Delsarte–Yudin bounds for 35 particles on the sphere S² with the flat-topped repulsion exp(−(r/1.5)⁴)

N = 35 classical particles lie on the unit sphere in ℝ³, and r is the chord between two. The energy E sums exp(−(r/1.5)⁴) over all 595 pairs, and E₀ is its minimum. Particles may coincide.

Bounds, including those on the energy's second difference in N, are rounded outwards (lower ones down, upper ones up). Gaps and the slack on the trial come from the printed bounds.

Write exp(−(r/1.5)⁴) as f(t), with t = x·y = 1 − r²/2. The zonal polynomials of S² are P₁ = t, P₂ = (3t² − 1)/2, P₃ = (5t³ − 3t)/2, P₄ = (35t⁴ − 30t² + 3)/8, P₅ = (63t⁵ − 70t³ + 15t)/8, … By the addition theorem, each structure factor S_k = 1 + (2/35) Σ_pairs P_k(t) is a sum of squares. For h = Σ c_k P_k,
E = 612.5 c₀ − 17.5 h(1) + Σ_pairs (f − h) + 17.5 Σ_(k≥1) c_k S_k,
so E₀ ≥ 612.5 c₀ − 17.5 h(1) if h ≤ f and c₁, c₂, … ≥ 0. Numerically f = 0.493 + 0.569 P₁ + 0.0544 P₂ − 0.0940 P₃ − 0.0284 P₄ + 0.00405 P₅ + 0.00281 P₆ + … The negative P₃ term rules out h = f.

Linear programs find h, and interval arithmetic proves h ≤ f. The dual optimum (uncertified) gives a particle w partners at each contact point t, and its first negative S_k shows the least degree worth trying next.
degree | t (w) with w ≥ 0.01 | f(t) | lower bound | next S_k ≤ −0.002 (k ≤ 30) | seconds
1 | −0.261 (27.8), 1 (6.2) | 0.285, 1 | 247.550 | S₂ = −3.8 | 0.02
2 | −0.333 (26.3), 1 (7.8) | 0.246, 1 | 248.378 | – | 0.06

The best of 300 descents puts the particles on 4 sites, to within r = 0.02: 3 sites holding 9 and 1 site holding 8. Pairs of sites lie at t = −0.353 (×3), −0.313 (×3). Its S_k start 0.0057, 0.067, 19, 9.0, 0.10, 14. Its verified energy gives 248.378 ≤ E₀ ≤ 248.520. Random positions average 293.07, so the correlation energy (the amount that the upper bound saves) is 44.55. Relative to the correlation energy, the gap is 2.2% at degree 1 and 0.32% at 2.

A short certificate is exactly
h = 0.43408 + 0.5415 P₁ + 0.0244 P₂,
with h ≤ f proved on 10 subintervals. It has h(1) = 0.99998 against f(1) = 1, so E₀ ≥ 248.374. Its slack on the trial is 0.146. From unrounded values, the S_k supply 57.2% of that, including S₁ (37.4%) and S₂ (19.8%). The table shares out the rest, assigning the trial's pairs to the nearest local minimum of f − h.
t | P₁, P₂ | f | h | pairs | share of slack
−0.333 | −0.333, −0.334 | 0.24562 | 0.24562 | 459 | 40.9%
1 | 1, 1 | 1.00000 | 0.99998 | 136 | 1.9%

The same h gives E₀ ≥ 0.21704N² − 0.49999N for every N.
N | lower | trial's sites × occupancy | upper
33 | 219.856 | 1×9 + 3×8 | 220.014
34 | 233.898 | 2×9 + 2×8 | 234.099
35 | 248.374 | 3×9 + 1×8 | 248.520
36 | 263.28420 | 4×9 | 263.28848
37 | 278.628 | 1×10 + 3×9 | 278.786
With the best bounds for 35, this puts E₀(36) − 2E₀(35) + E₀(34) between 0.14 and 0.64.

Must particles come close? If all pairs have r ≥ r₀, h ≤ f is only needed there, and degree 30 gives E ≥ 248.405 for r₀ = 0.02 and E ≥ 248.550 for r₀ = 0.05. The last exceeds the upper bound, so every ground state has a pair with r < 0.05.